The one-dimensional exponential model of [He–H–He]⁺

Four electrons on a continuous line repel by w(r) = exp(−r/3), in atomic units. Fixed nuclei of charges 2, 1 and 2 at x = −3, 0 and 3 attract each with v(x) = −2 exp(−|x + 3|/3) − exp(−|x|/3) − 2 exp(−|x − 3|/3). E is the lowest singlet. Nuclear repulsion is not included.

Bounds, including those on v, orbital energies and Onsager's cost, are rounded outwards (lower ones down, upper ones up). Gaps and the percentage recovered come from the printed numbers.

Cutting the line at ±11 with Neumann conditions can only lower E, and v ≥ −0.184 outside. With one, two, three or four electrons out there, their repulsion dropped and the rest bounded as below, the energy is at least −5.588 − 0.184 = −5.772, −4.206 − 2 × 0.184 = −4.574, −2.295 − 3 × 0.184 = −2.847 or −4 × 0.184 = −0.736. So a lower bound for |x| < 11 holds on the whole line, up to −5.772.

At the nuclei, v(0) = −2 exp(−1) − 1 − 2 exp(−1) = −2.472 and v(3) = −2 exp(−2) − exp(−1) − 2 = −2.639. Inside the cuts, orbitals 1 to 6 have energies of at least −2.295, −2.161, −1.907, −1.504, −1.186, −0.914. Dropping w gives E ≥ −2 × 2.295 − 2 × 2.161 = −8.912.

Onsager: w is positive definite, so the four electrons with countercharges 1.3, 0.9 and 1.3 at −3, 0 and 3 have energy ≥ 0, self-terms included. In place of their repulsion, v becomes −0.7 exp(−|x + 3|/3) − 0.1 exp(−|x|/3) − 0.7 exp(−|x − 3|/3), at a cost of ½(4 + 1.3² + 0.9² + 1.3²)w(0) + 2.34w(3) + 1.69w(6) ≤ 5.185. The new levels inside the cuts give E ≥ −2 × 0.633 − 2 × 0.558 − 5.185 = −7.567, recovering 58% of w's effect (about 2.32).

A preliminary trial state gives E ≤ −6.58. Bazley's inequality w ≥ P[P(w + c)⁻¹P]⁻¹P − c holds for any projection P and shift c > 0. If P keeps the orbital products with energy under the cutoff −6.58 + 6c, all others stay at or above −6.58, and a finite matrix gives the bound. Projected singly, the pairs in the orbitals (1,1,2,2), even or odd under exchange, would trade means for harmonic means:
pair | number | ⟨w⟩ | 1/⟨1/(w + 0.02)⟩ − 0.02
(1,1) even | 1 | 0.548 | 0.427
(1,2) odd | 3 | 0.473 − 0.169 ≈ 0.304 | 0.244
(1,2) even | 1 | 0.473 + 0.169 ≈ 0.642 | 0.559
(2,2) even | 1 | 0.472 | 0.287
First order is about −8.912 + 0.548 + 3 × 0.304 + 0.642 + 0.472 ≈ −6.338. The cutoff −6.46 keeps 98 singlets and gives −6.597. The best trial state's main configurations in the first eight orbitals have these uncertified weights.
orbitals | energy | in that matrix's lowest state | in the best trial state
(1,1,2,2) | −2 × 2.295 − 2 × 2.161 = −8.912 | 0.6814 | 0.6820
(1,2,2,3) | −2.295 − 2 × 2.161 − 1.907 = −8.524 | 0.2020 | 0.1970
(1,1,2,4) | −2 × 2.295 − 2.161 − 1.504 = −8.255 | 0.0658 | 0.0661
(1,2,2,5) | −2.295 − 2 × 2.161 − 1.186 = −7.803 | 0.0193 | 0.0200
(1,1,2,6) | −2 × 2.295 − 2.161 − 0.914 = −7.665 | 0.0087 | 0.0097
(1,1,3,3) | −2 × 2.295 − 2 × 1.907 = −8.404 | 0.0057 | 0.0062
(1,2,3,4) | −2.295 − 2.161 − 1.907 − 1.504 = −7.867 | 0.0061 | 0.0059
all others | – | 0.0110 | 0.0131

Rayleigh–Ritz with walls at ±11 gives upper bounds, and gaps are relative to w's effect, 2.32.
c | cutoff | Neumann states | lower | upper | gap | time
0.02 | −6.46 | 98 | −6.5969 | −6.5880 | 0.38% | 50 ms
0.15 | −5.68 | 248 | −6.5932 | −6.5888 | 0.19% | 90 ms
0.3 | −4.78 | 596 | −6.5917 | −6.5893 | 0.10% | 0.22 s
0.5 | −3.58 | 1493 | −6.5908 | −6.5895 | 0.056% | 1.2 s
So −6.5908 ≤ E ≤ −6.5895. The trial state has ⟨Σw⟩ ≈ 2.14 and largest natural occupations 1.966, 1.965, 0.046, 0.020, with 1.64, 0.72 and 1.64 electrons nearest to x = −3, 0 and 3.

Moving the three nuclei gives:
spacings | nuclear repulsion | that plus E
2, 2 | 4w(2) + 4w(4) = 3.1081 | [−4.5199, −4.5173]
2.5, 2.5 | 4w(2.5) + 4w(5) = 2.4939 | [−4.5741, −4.5717]
3, 3 | 4w(3) + 4w(6) = 2.01286 | [−4.5780, −4.5766]
3.5, 3.5 | 4w(3.5) + 4w(7) = 1.6335 | [−4.5633, −4.5598]
4.5, 4.5 | 4w(4.5) + 4w(9) = 1.0917 | [−4.5117, −4.5077]
So along this path the total has a local minimum between (2.5, 2.5) and (3.5, 3.5).